Is there a gap in a four-state chain with the moves 02 ↔ 20 and 03 ↔ 12 ↔ 30?

Each site of an infinite chain has the states |0⟩, |1⟩, |2⟩, |3⟩, and H = Σhᵢ, where hᵢ acts on 2 consecutive sites as P₁ + P₂, with orthogonal projectors on
P₁: |02⟩ − 2|20⟩
P₂: |03⟩ − |12⟩ + 2|30⟩
Bound Δ, the infimum of the positive spectrum over all finite defects and domain walls between zero-energy states.

All bounds are rounded outwards (lower ones down, upper ones up). The percentage width comes from the printed bounds, as does the percentage after “at least”, which is rounded down.

The moves conserve the counts N(1) − N(2) and N(1) + N(3). Up to period 3, the repeating patterns on which no term acts are 0, 1, 2, 3, 01, 13, 23, 001, 011, 113, 132, 133, 223 and 233.

Upper bounds. H maps a finite defect in such patterns only to other shapes and positions of it, and any positive level among these is at least Δ (z is the Bloch phase per step, tried at ±1). A search of hundreds of defects for low levels gave these examples:
- …111 2 111…, …111 03 111… and …111 30 111… form a closed class, which stays in place. On it 6H = [[1,−1,−2], [−1,1,2], [−2,2,4]]. Here there are 2 zero modes, and the next level is 1.
- …333 0 333… and …333 12 333… form a closed class, which travels in steps of 1. On it 6H = [[5+2z+2z⁻¹,−2−z⁻¹], [−2−z,1]]. At z = −1 there is 1 zero mode, and the next level is 1/3.
- …000 2 000… only hops, in steps of 1. On it 5H = 5 − 2z − 2z⁻¹. At z = 1 this is 1/5.
- …000 3 000… reaches more than 1000 shapes. Keeping 3, 10, 40, 200, 1000 of them, always adding the narrowest neighbour (widths up to 3, 10, 40, 200, 1000), and minimizing ⟨H²⟩/⟨H⟩, which ignores zero modes, gives Δ ≤ 0.137, 0.11966, 0.11964, 0.11964, 0.11964, the last at z = −1.

On 3 sites, h₁+h₂ splits the strings on which it acts into connected classes:
002 020 200 (and 1 more with this spectrum): [[1,−2,0], [−2,5,−2], [0,−2,4]]/5, eigenvalues 0, 3/5, 7/5
003 012 030 102 120 300: [[5,−5,10,0,0,0], [−5,5,−10,0,0,0], [10,−10,25,0,−5,10], [0,0,0,6,−12,0], [0,0,−5,−12,29,−10], [0,0,10,0,−10,20]]/30, characteristic polynomial x³(x − 1)(45x² − 90x + 34), eigenvalues 0 (×3), (15 − √55)/15, 1, (15 + √55)/15
021 201: [[1,−2], [−2,4]]/5, eigenvalues 0, 1
023 203 212 230 (and 1 more with this spectrum): [[6,−12,0,0], [−12,29,−5,10], [0,−5,5,−10], [0,10,−10,20]]/30, characteristic polynomial x²(15x² − 30x + 13), eigenvalues 0 (×2), (15 − √30)/15, (15 + √30)/15
031 121 301 (and 1 more with this spectrum): [[1,−1,2], [−1,1,−2], [2,−2,4]]/6, eigenvalues 0 (×2), 1
033 123 303 312 330: [[1,−1,2,0,0], [−1,1,−2,0,0], [2,−2,5,−1,2], [0,0,−1,1,−2], [0,0,2,−2,4]]/6, eigenvalues 0 (×3), 2/3, 4/3

A short certificate, checked exactly, is M = {h₁,h₂} + ΣᵢΣ_P aᵢ(P) Pᵢ ≥ 0, where h = ΣP:
projector | a₁, a₂ | 1 − Σa
P₁ | 0.35, 0.57 | 0.08
P₂ | 0.5, 0.42 | 0.08
The anticommutators have total weight 1 at distance 1, as in H², and farther terms commute and have products ≥ 0. So the translates of M add up to at most H² − 0.08H, and Δ ≥ 0.08.

Lower bounds. Let εₘ be the least nonzero level of m consecutive terms with open ends. Terms more than 1 apart commute, so their products are ≥ 0, and ‖h‖ ≤ 1. Squaring the block and adding its translates, as Knabe did, then gives Δ ≥ (mεₘ − 1)/(m − 1). Gosset and Mozgunov's weights j(m + 1 − j) on the terms give (28/27)(ε₆ − 3/28) at m = 6. More flexibly, a semidefinite program makes Σᵢⱼhᵢhⱼ/(m − |i − j|) − γΣhᵢ/m + Y⊗1 − 1⊗Y ≥ 0 on the block, where Y acts on the excited states of m − 1 terms, within each class of strings that they connect. Over all translates Y cancels and only distant products are missing, so H² ≥ γH and Δ ≥ γ.
m | largest matrix | εₘ ≥ | in the class of | Knabe | Gosset–Mozgunov | unknowns in Y | γ | seconds
2 | 6 | 0.5055 | 003 | 0.011 | 0.011 | 2 | 0.0907 | 0.04
3 | 15 | 0.3291 | 0003 | none | 0.0404 | 24 | 0.1136 | 0.1
4 | 35 | 0.2486 | 00003 | none | 0.0578 | 235 | 0.11879 | 0.7
5 | 84 | 0.2059 | 000003 | 0.00737 | 0.0689 | 2168 | 0.11948 | 8
6 | 210 | 0.1809 | 0000003 | 0.0170 | 0.0764 | – | not run | 1

What mattered at m = 4. Each version of that inequality is limited by a worst block state (uncertified), whose products at distance 0, 1, … add up to about the best γ, in units of its energy. With Y = 0 it has 15, 37, 35, 13% of its energy on successive terms, whereas Y forces equal shares.
version | % of its energy in the leading parts of h | products by distance | γ
Y = 0 | P₂: 63, P₁: 37 | 1.000, −1.002, ≈0, ≈0 | none
no products beyond distance 1 | P₂: 61, P₁: 39 | 1.000, −0.886 | 0.1139
full | P₂: 65, P₁: 35 | 1.000, −0.882, 0.0003, 0.0003 | 0.11879

So 0.11948 ≤ Δ ≤ 0.11964, a width of 0.13% of the upper bound. The level ε₆ exceeds Δ by at least 51%.